A particle in a polyiamond of 13 triangles

·· ▲A ▼B ▲C ▼D ▲E ▼F ▲G
▲H ▼I ▲J ▼K ▲L ▼M ·· ··

These equilateral triangles of side 1 are joined along their common edges. Bound the lowest eigenvalue λ₁ of the continuum −∇² with hard walls. How much must be known about the higher levels?

Bounds are rounded outwards (lower ones down, upper ones up), and the tabulated levels μ are rounded down and Ritz values up. Gaps come from the printed bounds.

The area is 13√3/4, so Faber–Krahn gives λ₁ ≥ 3.227. Along the three lattice directions, chord lengths ℓ are at most (4, 2, 2) in A, B, C, D and E; (3, 2, 2) in I, J, K, L and M; (4, 2, 1) in F. Each chord costs at least π²/ℓ², |∇ψ|² is 2/3 of the three squared derivatives' sum, and no triangle, listed or not, has a smaller Σ1/ℓ² than the first, so λ₁ ≥ (2π²/3)(1/16 + 1/4 + 1/4) ≥ 3.701.

Crouzeix–Raviart functions are linear on each triangle and match only at edge midpoints. Their lowest level μ obeys μu = 16u − 4s, where s sums u over the other edges of an edge's two triangles. By Collatz–Wielandt, the largest s/u for any positive u on the 14 inner edges bounds μ from below:

edge | u | s | s/u ≤
AB | 29 | 31 + 55 = 86 | 2.966
AI | 31 | 29 + 24 + 38 = 91 | 2.936
BC | 55 | 29 + 58 + 76 = 163 | 2.964
CD | 58 | 55 + 76 + 41 = 172 | 2.966
CK | 76 | 55 + 58 + 57 + 55 = 225 | 2.961
DE | 41 | 58 + 29 + 34 = 121 | 2.952
EF | 29 | 41 + 34 + 10 = 85 | 2.932
EM | 34 | 41 + 29 + 30 = 100 | 2.942
FG | 10 | 29 | 2.900
HI | 24 | 31 + 38 = 69 | 2.875
IJ | 38 | 31 + 24 + 57 = 112 | 2.948
JK | 57 | 76 + 38 + 55 = 169 | 2.965
KL | 55 | 76 + 57 + 30 = 163 | 2.964
LM | 30 | 34 + 55 = 89 | 2.967

So μ ≥ 16 − 4×89/30 = 62/15, from LM. Liu's bound 1/λ₁ ≤ 1/μ + (0.1893h)² allows for what such functions miss on triangles of side h. With h = 1 it gives λ₁ ≥ 3.600. From above, take a continuous piecewise linear ψ with these values on the lattice with h = 1/2, where dots lie on the wall:

         ·   ·   ·   ·   ·   ·   ·
       ·   8  12  12   9   4   1   ·
     ·   8  15  18  15   8   ·   ·   ·
   ·   4   9  12  12   8   ·
 ·   ·   ·   ·   ·   ·   ·

With Σψ² = 1801 and Σψψ′ = 3982 over neighbouring pairs, λ₁ ≤ 32(5403 − 3982)/(5403 + 3982) ≤ 4.846. On finer meshes, the same two methods give:

h | edges | μ | lower | upper | gap/upper | time
1/2 | 67 | 4.4098 | 4.242 | 4.843 | 12% | 10 ms
1/4 | 290 | 4.486 | 4.441 | 4.600 | 3.5% | 10 ms
1/8 | 1204 | 4.5079 | 4.496 | 4.538 | 0.93% | 30 ms
1/16 | 4904 | 4.51388 | 4.511 | 4.522 | 0.24% | 0.2 s (also bounding λ₂ to λ₅)

The finest mesh also proves λ₂ ≥ ρ = 7.98. For a normalized trial state u of energy Λ < ρ and a field σ with div σ = −Λu, let η² = ∫|σ − ∇u|². Lehmann–Goerisch gives 1/λ₁ ≤ 1/Λ + ρη²/(Λ²(ρ − Λ)).

degree | triangles | η² | lower | upper Λ | gap/upper | time
2 | 52 | 0.0089 | 4.503 | 4.5244 | 0.47% | 9 ms
4 | 52 | 0.00049 | 4.5153 | 4.5165 | 0.027% | 10 ms
2 | 80, graded | 0.0048 | 4.509 | 4.521 | 0.27% | 10 ms
4 | 108, graded | 3.8×10⁻⁶ | 4.5161163 | 4.5161251 | 0.00019% | 20 ms

Keep degree 4 without grading, whose lowest Ritz values are 4.51645, 8.000, 12.81 and 14.44. With n states, ρ must bound level n + 1 and exceed the n-th of these.

n | source of ρ | ρ | λ₁ ≥ | gap/4.51645
1 | two equal discs (Krahn–Szegő) | 6.45 | 4.5148 | 0.037%
1 | h = 1/2 | 7.12 | 4.5151 | 0.030%
1 | h = 1/4 | 7.75 | 4.5152 | 0.028%
1 | h = 1/16 | 7.98 | 4.5153 | 0.025%
2 | h = 1/16 | 12.7 | 4.51568 | 0.017%
4 | h = 1/16 | 17.6 | 4.51578 | 0.015%